Handy–Bessis bounds for the potential 1/r + 0.5r + 0.25r² + r⁴ (five dimensions, ℓ = 0)

A particle in five dimensions has H = ½p² + V(r), with V = 1/r + 0.5r + 0.25r² + r⁴ and ħ = m = 1. Its angular momentum is ℓ = 0. Bound the lowest level of this sector, E₀.

Bounds, including derived ones, are rounded outwards (lower ones down, upper ones up). Widths come from the printed numbers.

The reduced radial function u obeys −0.5u″ + Uu = Eu, with U = r⁻² + r⁻¹ + 0.5r + 0.25r² + r⁴, and vanishes at the origin like r². The lowest state has no node, so μₜ = ∫rᵗ Gu dr, with G = r², are the moments of a positive measure. For a test function Gh, (H − E)Gh = GR with
  R = −0.5h″ − 2r⁻¹h′ + (r⁴ + 0.25r² + 0.5r + r⁻¹ − E)h.
At E = E₀, ∫GRu dr = 0. Taking h = rᵗ gives
  μₜ₊₄ + 0.25μₜ₊₂ + 0.5μₜ₊₁ − Eμₜ + μₜ₋₁ − 0.5t(t + 3)μₜ₋₂ = 0
With μ₀ = 1, in terms of E, μ₁, μ₋₁, μ₂ and μ₃,
  μ₄ = E − 0.5μ₁ − μ₋₁ − 0.25μ₂
  μ₅ = −1 + Eμ₁ + 2μ₋₁ − 0.5μ₂ − 0.25μ₃
  μ₆ = (80 − 4E − 14μ₁ + 4μ₋₁ + μ₂ + 16Eμ₂ − 8μ₃)/16
  μ₇ = (4 − 8E + 148μ₁ − 4Eμ₁ − 12μ₂ + μ₃ + 16Eμ₃)/16

Their Hankel matrix must be positive, also when weighted by r⁻¹. For instance,
  μ₂μ₄ − μ₃² = Eμ₂ − 0.5μ₁μ₂ − 0.25μ₂² − μ₂μ₋₁ − μ₃² ≥ 0
  μ₃μ₅ − μ₄² = (−16E² + 16Eμ₁ + 8Eμ₂ − 16μ₃ + 32Eμ₋₁ − 4μ₁² − 4μ₁μ₂ + 16Eμ₁μ₃ − 16μ₁μ₋₁ − μ₂² − 8μ₂μ₃ − 8μ₂μ₋₁ − 4μ₃² + 32μ₃μ₋₁ − 16μ₋₁²)/16 ≥ 0
Where that fails, some h has R > 0, which the integral above forbids at E₀. At E = 5,
  h = r² − 4r + 4.2
  h′ = 2r − 4
  h″ = 2
  R = r⁶ − 4r⁵ + 4.45r⁴ − 0.5r³ − 5.95r² + 23.1r − 30 + 12.2r⁻¹
R is positive for r > 0, with minimum 0.25 at r ≈ 0.922. As h > 0 too, the local energy E + R/h exceeds E, and E₀ > 5 (Barta).
At E = 7,
  h = r⁴ − 5.4r³ + 9.3r² − 4r − 1.88
  h′ = 4r³ − 16.2r² + 18.6r − 4
  h″ = 12r² − 32.4r + 18.6
  R = r⁸ − 5.4r⁷ + 9.55r⁶ − 4.85r⁵ − 9.255r⁴ + 42.45r³ − 86.97r² + 84.96r − 37.34 + 6.12r⁻¹
R is positive for r > 0, with minimum 0.020 at r ≈ 1.26. Here h changes sign at r ≈ 1.66. Kept only where h < 0, so that hR < 0, the test function is a trial state of energy below E, so E₀ < 7.
The table has the best bounds found as more moments are used, each with an exactly checked h. Diagonalization guides the search for E. The interval's width is relative to the first excitation energy in this sector, E₁ − E₀ ≈ 5.83.

moments up to | matrix size | E₀ | width | seconds
r⁴ | 3 | ≥ 2.1 | — | 0.03
r⁶ | 4 | ≥ 5.5 | — | 0.03
r⁸ | 5 | [5.5, 6.9] | 0.24 | 0.04
r¹⁰ | 6 | [6.26, 6.61] | 0.060 | 0.06
r¹² | 7 | [6.325, 6.391] | 0.011 | 0.07
r¹⁴ | 8 | [6.357, 6.370] | 0.0022 | 0.08
r¹⁶ | 9 | [6.3617, 6.3640] | 3.9×10⁻⁴ | 0.1
r²⁰ | 11 | [6.362795, 6.362861] | 1.1×10⁻⁵ | 0.2
r²⁴ | 13 | [6.3628222, 6.3628245] | 3.9×10⁻⁷ | 0.2
r²⁸ | 15 | [6.36282284, 6.36282293] | 1.5×10⁻⁸ | 0.3

With moments up to r¹⁰: without the matrix weighted by r⁻¹, only E₀ ≥ 2.6 is found. Any positive factor may multiply both the measure and the test function, which changes the recursion. With moments up to r¹⁰, and factors scaled to the diagonalized state's size:

factor | E₀ | width
exp(−r) | [6.27, 6.52] | 0.043
exp(−3r) | [6.25, 6.51] | 0.045
exp(−6r) | [6.03, 6.46] | 0.074
exp(−0.5r²) | [6.325, 6.396] | 0.012
exp(−r²) | [6.351, 6.375] | 0.0041
exp(−3r²) | [−7.9, 6.86] | 2.5

With the factor exp(−r²),
  R = −0.5h″ + (2r − 2r⁻¹)h′ + (r⁴ − 1.75r² + 0.5r + 5 + r⁻¹ − E)h
  μₜ₊₄ − 1.75μₜ₊₂ + 0.5μₜ₊₁ + [(2t + 5) − E]μₜ + μₜ₋₁ − 0.5t(t + 3)μₜ₋₂ = 0
At E = 6.3,
  h = r⁴ − 4.6r³ + 5.5r² − 1.93r + 4
  h′ = 4r³ − 13.8r² + 11r − 1.93
  h″ = 12r² − 27.6r + 11
  R = r⁸ − 4.6r⁷ + 3.75r⁶ + 6.62r⁵ − 1.225r⁴ − 14.4925r³ − 11.715r² + 47.549r − 34.63 + 7.86r⁻¹
R is positive for r > 0, with minimum 0.013 at r ≈ 1.20. Also h > 0, so E₀ > 6.3.
At E = 6.5,
  h = r⁴ + 100r³ − 190r − 370
  h′ = 4r³ + 300r² − 190
  h″ = 12r² + 600r
  R = r⁸ + 100r⁷ − 1.75r⁶ − 364.5r⁵ − 313.5r⁴ + 783.5r³ + 638.5r² − 1180r + 365 + 10r⁻¹
R is positive for r > 0, with minimum 4.9 at r ≈ 0.649. Here h changes sign at r ≈ 1.93, so E₀ < 6.5.

moments up to | E₀ with this factor | width | seconds
r⁴ | ≥ 5.7 | — | 0.02
r⁶ | [5.7, 6.54] | 0.14 | 0.04
r⁸ | [6.31, 6.48] | 0.029 | 0.05
r¹⁰ | [6.351, 6.375] | 0.0041 | 0.05
r¹² | [6.3604, 6.3641] | 6.3×10⁻⁴ | 0.07
r¹⁴ | [6.36272, 6.36322] | 8.6×10⁻⁵ | 0.08
r¹⁶ | [6.36276, 6.362831] | 1.2×10⁻⁵ | 0.1
r²⁰ | [6.3628219, 6.36282310] | 2.1×10⁻⁷ | 0.2

Together, these bounds put E₀ in [6.36282284, 6.36282293]. E₀ is concave in the coefficient of r⁴ in V, with slope ⟨r⁴⟩. The same method gives E₀ ≥ 6.2070258 at 0.9 and E₀ ≥ 6.5091829 at 1.1. The chords to E₀ ≤ 6.36282293 at 1 put ⟨r⁴⟩ in [1.463, 1.558], and diagonalization gives 1.508.

Perturbation theory about the Coulomb potential −6/r, whose lowest state is r² exp(−3r), multiplies that state by 1 + h₁ + h₂ + …, with
  h₁ = (11340r − 1245r² − 650r³ − 360r⁴ − 216r⁵)/3240
  h₂ = (7540837500r² − 1757383600r³ − 646142175r⁴ − 229158720r⁵ − 92180340r⁶ + 112162320r⁷ + 40143600r⁸ + 12519360r⁹ + 2939328r¹⁰)/1322697600
Its partial sums, of the terms as rounded, compare with the best bounds on E₀ as follows.

order | energy term | sum | (sum − nearer bound)/(E₁ − E₀)
0 and 1 | 1711/216 ≈ 7.92 | 7.92 | 0.27
2 | ≈ −4.01 | 3.91 | −0.42
3 | ≈ 32.56 | 36.47 | 5.2
4 | ≈ −1365.09 | −1328.62 | −230

Let E* be the lowest level for ℓ = 1. With test functions r³ exp(−r²) h,
  R = −0.5h″ + (2r − 3r⁻¹)h′ + (r⁴ − 1.75r² + 0.5r + 7 + r⁻¹ − E)h
  μₜ₊₄ − 1.75μₜ₊₂ + 0.5μₜ₊₁ + [(2t + 7) − E]μₜ + μₜ₋₁ − 0.5t(t + 5)μₜ₋₂ = 0
  μ₄ = −7 + E − 0.5μ₁ − μ₋₁ + 1.75μ₂
  μ₅ = −1 − 9μ₁ + Eμ₁ + 3μ₋₁ − 0.5μ₂ + 1.75μ₃
  μ₆ = (−84 + 28E − 30μ₁ − 28μ₋₁ − 127μ₂ + 16Eμ₂ − 8μ₃)/16
At E = 8.65,
  h = r⁴ − 4.3r³ + 5r² − 2.3r + 3.96
  h′ = 4r³ − 12.9r² + 10r − 2.3
  h″ = 12r² − 25.8r + 10
  R = r⁸ − 4.3r⁷ + 3.25r⁶ + 5.725r⁵ − 0.59r⁴ − 11.18r³ − 18.63r² + 57.775r − 43.834 + 10.86r⁻¹
R is positive for r > 0, with minimum 0.012 at r ≈ 1.26. Also h > 0, so E* > 8.65.
At E = 9,
  h = r² − 1.3r − 1.3
  h′ = 2r − 1.3
  h″ = 2
  R = r⁶ − 1.3r⁵ − 3.05r⁴ + 2.775r³ + 3.625r² + 0.35r − 5.7 + 2.6r⁻¹
R is positive for r > 0, with minimum 0.14 at r ≈ 0.743. Here h changes sign at r ≈ 1.96, so E* < 9.
Moments up to r²⁰ put E* in [8.6839096, 8.68391082], and E* − E₀ in [2.32108667, 2.32108798].